The order of the low levels of two electrons on charges 3/2, 1, 1 and 1 (line, R = 2 bohr)

Two electrons move in the continuum around fixed point charges: X(1), X(2), X(3) and X(4) lie on a line in that order, with spacing R, where R = 2. In atomic units Ĥ = h₁ + h₂ + 1/r₁₂, with h = −∇²/2 − (3/2)/r_X(1) − 1/r_X(2) − 1/r_X(3) − 1/r_X(4). Energies omit the Coulomb energy among the centres, 2·1/2 + (3/2)/2 + 1/4 + (3/2)/4 + (3/2)/6 = 2.625. The point group is C∞v, of whose rotations about the z axis only multiples of 45° are used to sort the states. Levels are numbered 1¹Σ⁺, 2¹Σ⁺, … in each sector. How much of their order can be proved?

Bounds are rounded outwards (lower ones down, upper ones up). Gaps come from the printed numbers.

The states of h below −0.496 are counted by the eigenvalues above 1 of its Birman–Schwinger kernel. Expanding that in 1540 Sturmians, with a bound on the rest, shows that eigenvalue number 27 is at most 0.978, so there are only 26: 10×σ + 5×π + 2×δ + φ. Gaussian orbitals |i⟩ approximate those, and δ + 5×σ + 3×π more allow for correlation. Bounds on their residuals prove h ≥ Σ eᵢ|i⟩⟨i| − 0.496(1 − P), where P projects on all 39. These are the main ones used below, with their radius about the centre of charge, their mean inverse distance from each kind of centre (which shows where they sit) and their e:

orbital | √⟨r²⟩ | ⟨1/r_X(1)⟩ | ⟨1/r_X(2)⟩ | ⟨1/r_X(3)⟩ | ⟨1/r_X(4)⟩ | e
1σ | 2.29 | 1.11 | 0.79 | 0.38 | 0.21 | −2.1556
2σ | 2.17 | 0.60 | 0.58 | 0.87 | 0.43 | −1.8870
3σ | 2.62 | 0.51 | 0.70 | 0.56 | 0.62 | −1.5617
4σ | 3.17 | 0.33 | 0.48 | 0.67 | 0.79 | −1.1861
1π | 2.6 | 0.38 | 0.49 | 0.40 | 0.26 | −1.1677

Without repulsion a configuration has its bare energy, the sum of its e. A state with an electron outside P is only known to lie above −2.1556 − 0.496 = −2.6516, a ceiling on every bound from these orbitals. Bazley's projection restores part of the repulsion: by Cauchy–Schwarz, 1/r₁₂ is at least the operator that is (Q r₁₂ Q)⁻¹ on a set Q of configurations and 0 elsewhere, so that replacement lowers every level. Here Q holds all 1521 products, and the true Ĥ in the same space gives upper bounds (46 s). Each gap is relative to the level's distance below the one-electron ion at −2.153.

level | leading configuration (uncertified) | its bare energy | lower | upper | gap
1¹Σ⁺ | (1σ)² 59% | −2.1556 − 2.1556 = −4.3112 | −3.796 | −3.782 | 0.86%
1³Σ⁺ | 1σ 2σ 94% | −2.1556 − 1.8870 = −4.0426 | −3.738 | −3.731 | 0.44%
2¹Σ⁺ | 1σ 2σ 35% | −2.1556 − 1.8870 = −4.0426 | −3.543 | −3.519 | 1.8%
2³Σ⁺ | 1σ 3σ 87% | −2.1556 − 1.5617 = −3.7173 | −3.389 | −3.379 | 0.82%
3¹Σ⁺ | (2σ)² 73% | −1.8870 − 1.8870 = −3.7740 | −3.301 | −3.279 | 2.0%
4¹Σ⁺ | 1σ 4σ 37% | −2.1556 − 1.1861 = −3.3417 | −3.233 | −3.203 | 2.9%
3³Σ⁺ | 2σ 3σ 95% | −1.8870 − 1.5617 = −3.4487 | −3.124 | −3.114 | 1.0%
4³Σ⁺ | 1σ 4σ 88% | −2.1556 − 1.1861 = −3.3417 | −3.040 | −3.026 | 1.6%
1³Π | 1σ 1π 86% | −2.1556 − 1.1677 = −3.3233 | −2.994 | −2.988 | 0.72%
1¹Π | 1σ 1π 74% | −2.1556 − 1.1677 = −3.3233 | −2.974 | −2.967 | 0.86%
5¹Σ⁺ | 2σ 3σ 57% | −1.8870 − 1.5617 = −3.4487 | −2.960 | −2.929 | 4.0%

The same calculation puts every other level at −2.910 or above, so exactly 5·1 + 1·2 + 4·3 + 1·6 = 25 states lie lower, counting each level's spin and spatial degeneracy. The proved order is 1¹Σ⁺ < 1³Σ⁺ < 2¹Σ⁺ < 2³Σ⁺ < 3¹Σ⁺ < 4¹Σ⁺ < 3³Σ⁺ < 4³Σ⁺ < 1³Π < 1¹Π < 5¹Σ⁺. Repulsion puts 1¹Π below 5¹Σ⁺, although 1σ 1π starts 0.1254 above 2σ 3σ.

Separate Temple–Lehmann bounds with correlated Gaussians narrow 1¹Σ⁺ to [−3.784385, −3.784116], 1³Σ⁺ to [−3.731429, −3.731315], 2¹Σ⁺ to [−3.5230, −3.5217], 3¹Σ⁺ to [−3.2857, −3.2824], 4¹Σ⁺ to [−3.2120, −3.2075] and 1³Π to [−2.989934, −2.988932].

Where one configuration makes up at least half of both a triplet and a singlet of the same symmetry, the best of these enclosures test Hund's rule. The means are those of the pure configuration in each spin:

configuration | levels | ⟨r₁₂⟩ | ⟨1/r₁₂⟩ | singlet − triplet | lower level
2σ 3σ | 3³Σ⁺, 5¹Σ⁺ | 3.64, 2.28 | 0.342, 0.614 | [0.154, 0.195] | triplet
1σ 1π | 1³Π, 1¹Π | 3.14, 2.89 | 0.375, 0.448 | [0.014932, 0.022934] | triplet